Moment hierarchy for the spin-1/2 Heisenberg model on the stacked breathing kagome lattice, J = (0.6, 1, 0.3)

Spins 1/2 sit on the infinite stacked breathing kagome lattice (identical layers directly above each other). Its 3D cell has three sites (A1 to A3), and A2(1,−1,0) is A2 shifted by (1,−1,0) cells. Each cell's nine bonds form three symmetry classes:
class 1, J₁ = 0.6: A1–A2, A1–A3, A2–A3 (in a layer, making triangles)
class 2, J₂ = 1: A1–A2(1,−1,0), A1–A3(0,−1,0), A2–A3(−1,0,0) (in a layer, making triangles)
class 3, J₃ = 0.3: A1–A1(0,0,1), A2–A2(0,0,1), A3–A3(0,0,1) (between layers, making chains)
H = Σ J Sᵢ·Sⱼ counts each bond once, with ħ = 1. Bound the ground-state energy per site, e.

Bounds and proved ranges are rounded outwards (lower ends down, upper ends up), and a tiny safety margin can shift even round values. Gaps and percentages come from the printed numbers.

Let c₁, c₂, c₃ be the means of ⟨S·S⟩ over each class. Then e = 0.6 c₁ + c₂ + 0.3 c₃. Adding angular momenta shows 2c₁ + 2c₃ ≥ −3/2 on a four-arm star (A1, A2, A3, A1(0,0,1), A1(0,0,−1)), 3c₂ ≥ −3/4 on a triangle (A1, A3(0,−1,0), A2(1,−1,0)) and 3c₁ ≥ −3/4 on a triangle (A1, A2, A3). Multiplying by 0.15, 1/3 and 0.1 and summing gives e ≥ −0.5500.

Any state bounds e from above. These repeat a unit along the given cell vectors, perhaps with commuting or disjoint gates on top, so that interval arithmetic can evaluate them on the infinite lattice.
optimized unit | repeated by | e ≤
six unentangled spins | (1,0,0) (0,1,0) (0,0,2) | −0.275 + 10⁻⁶
six spins with 18 commuting gates exp(−iθSᶻSᶻ), one a bond, in local axes | (1,0,0) (0,1,0) (0,0,2) | −0.3683
one 12-site cluster | (1,0,0) (1,−2,0) (0,0,2) | −0.3579
one 12-site cluster joined by four 3-site gates | (1,0,0) (1,−2,0) (0,0,2) | −0.3748

The matrix ⟨P†Q⟩ over any list of operators is positive semidefinite in every state. A ground state averaged over symmetries keeps its energy, so entries can be equated under translations and 12 point operations, and many vanish or coincide by spin symmetries and time reversal. Optimizing over the remaining entries, or moments, is a semidefinite program, whose dual certificate is verified in interval arithmetic. The list is centred on A1, with 1 included, and reach is the sum of an operator's sites' distances from the centre, in bonds. For example, with A1, A2, A3(0,−1,0) as sites 0 to 2, the matrix's real part, summed over components, includes
P \ Q | S₀ | S₁ | S₂ | iS₀×S₁ | iS₀×S₂
S₀ | 3/4 | c₁ | c₂ | −c₁ | −c₂
S₁ | c₁ | 3/4 | ⟨S₁·S₂⟩ | c₁ | 0
S₂ | c₂ | ⟨S₁·S₂⟩ | 3/4 | 0 | c₂
iS₀×S₁ | −c₁ | c₁ | 0 | 3/8 − (1/2)c₁ | (1/2)⟨S₁·S₂⟩
iS₀×S₂ | −c₂ | 0 | c₂ | (1/2)⟨S₁·S₂⟩ | 3/8 − (1/2)c₂

rung | operators added (how many) | moments | e ≥ | relative gap to −0.3748 | uncertified c₁, c₂, c₃ | seconds
1 | Sᵢ to reach 1 (7) | 8 | −0.8251 | 120% | −0.38, −0.38, −0.75 | <0.1
2 | Sᵢ to reach 3 (65) | 84 | −0.8251 | 120% | −0.38, −0.38, −0.75 | <0.1
3 | Sᵢ·Sⱼ on bonds to reach 4 (42) | 189 | −0.5590 | 49% | −0.25, −0.25, −0.53 | <0.1
4 | Sᵢ×Sⱼ on bonds to reach 4 (42) | 387 | −0.4638 | 24% | −0.23, −0.25, −0.25 | 0.2
5 | rank-2 SᵢSⱼ on bonds to reach 4 (42) | 387 | −0.4638 | 24% | −0.23, −0.25, −0.25 | 0.2
6 | products of spins two steps apart to reach 2 (93) | 955 | −0.4512 | 20% | −0.23, −0.24, −0.26 | 0.6
7 | three-spin products to reach 2 (60) | 1208 | −0.4383 | 17% | −0.21, −0.23, −0.26 | 1
8 | three-spin products to reach 4 (260) | 4320 | −0.4293 | 15% | −0.20, −0.23, −0.26 | 34
Rank 2 is the symmetric traceless part of the tensor product, and pairs two steps apart get all three products. Three-spin products live on connected triples, as Sᵢ(Sⱼ·Sₖ) and Sᵢ·(Sⱼ×Sₖ). The levels of a two-arm star require 2c₃ ≥ −1, but rungs 1, 2 and 3 have −1.50, −1.50 and −1.06. Rung 4 has −0.50.

Starting from rung 7's −0.4383, each group of operators is either dropped or extended by one shell, and the extensions' gains were used to choose rung 8:
operators | e ≥ if dropped | next reach (how many) | moments | e ≥ if extended
Sᵢ | −0.4449 | 4 (137) | 2118 | −0.4380
Sᵢ·Sⱼ on bonds | −0.4389 | 5 (108) | 1696 | −0.4375
Sᵢ×Sⱼ on bonds | −0.4446 | 5 (108) | 2170 | −0.4342
rank-2 SᵢSⱼ on bonds | −0.4383 | 5 (108) | 2658 | −0.4383
products of spins two steps apart | −0.4436 | 3 (141) | 1654 | −0.4357
three-spin products | −0.4512 | 3 (164) | 1625 | −0.4311
Dropping three-spin products costs most, 0.0129 or 20% of that rung's gap. Of the extensions that were run, that of three-spin products gains most, 0.0072 or 11% of that rung's gap. Adding Sᵢ·Sⱼ on bonds gained 0.2661 at first, but only 0.0006 of that is lost by dropping them now.

Rung 8 raises the −0.5500 worked out above to −0.4293, with a separate certificate that isn't printed. So −0.4293 ≤ e ≤ −0.3748, which is 0.0998 to 0.1543 below the unentangled state's −0.275. Diagonalizing 18 sites with periods (1,0,2) (1,−1,−2) (0,1,−2) gives an uncertified −0.4161. Minimizing and maximizing a mean under rung 7 and e ≤ −0.3748 bounds it too.
symmetry-averaged mean | rung 8, uncertified | best trial state | proved range
c₁ | −0.201 | −0.160 | −0.251 to −0.053
c₂ | −0.229 | −0.214 | −0.251 to −0.132
c₃ | −0.264 | −0.218 | −0.422 to 0.029
S·S on A1–A2(0,0,1) (2 steps) | 0.103 | not run | −0.057 to 0.153
S·S on A1–A3(0,−1,1) (2 steps) | 0.098 | not run | −0.064 to 0.146
S·S on A1–A1(1,0,0) (3 steps) | −0.040 | not run | ≥ −0.463
S·S on A1–A2(1,0,1) (3 steps) | −0.049 | not run | not run
S·S on A1–A1(1,0,1) (4 steps) | 0.044 | not run | not run

At other values of J₁, rung 7 and a state with commuting gates, its repeating unit and angles chosen afresh for each row, give these bounds, beside the rung's uncertified means:
J₁ | e ≥ | e ≤ | relative gap | c₁ | c₂ | c₃ | S·S on A1–A2(0,0,1)
0 | −0.3432 | −0.2988 | 15% | 0.00 | −0.24 | −0.34 | 0.00
0.2 | −0.3632 | −0.3170 | 15% | −0.15 | −0.24 | −0.32 | 0.11
0.4 | −0.3980 | −0.3403 | 17% | −0.19 | −0.24 | −0.28 | 0.11
0.8 | −0.4814 | −0.4003 | 20% | −0.22 | −0.23 | −0.25 | 0.10
1 | −0.5262 | −0.4356 | 21% | −0.23 | −0.23 | −0.24 | 0.09
1.4 | −0.6189 | −0.5136 | 21% | −0.24 | −0.22 | −0.22 | 0.09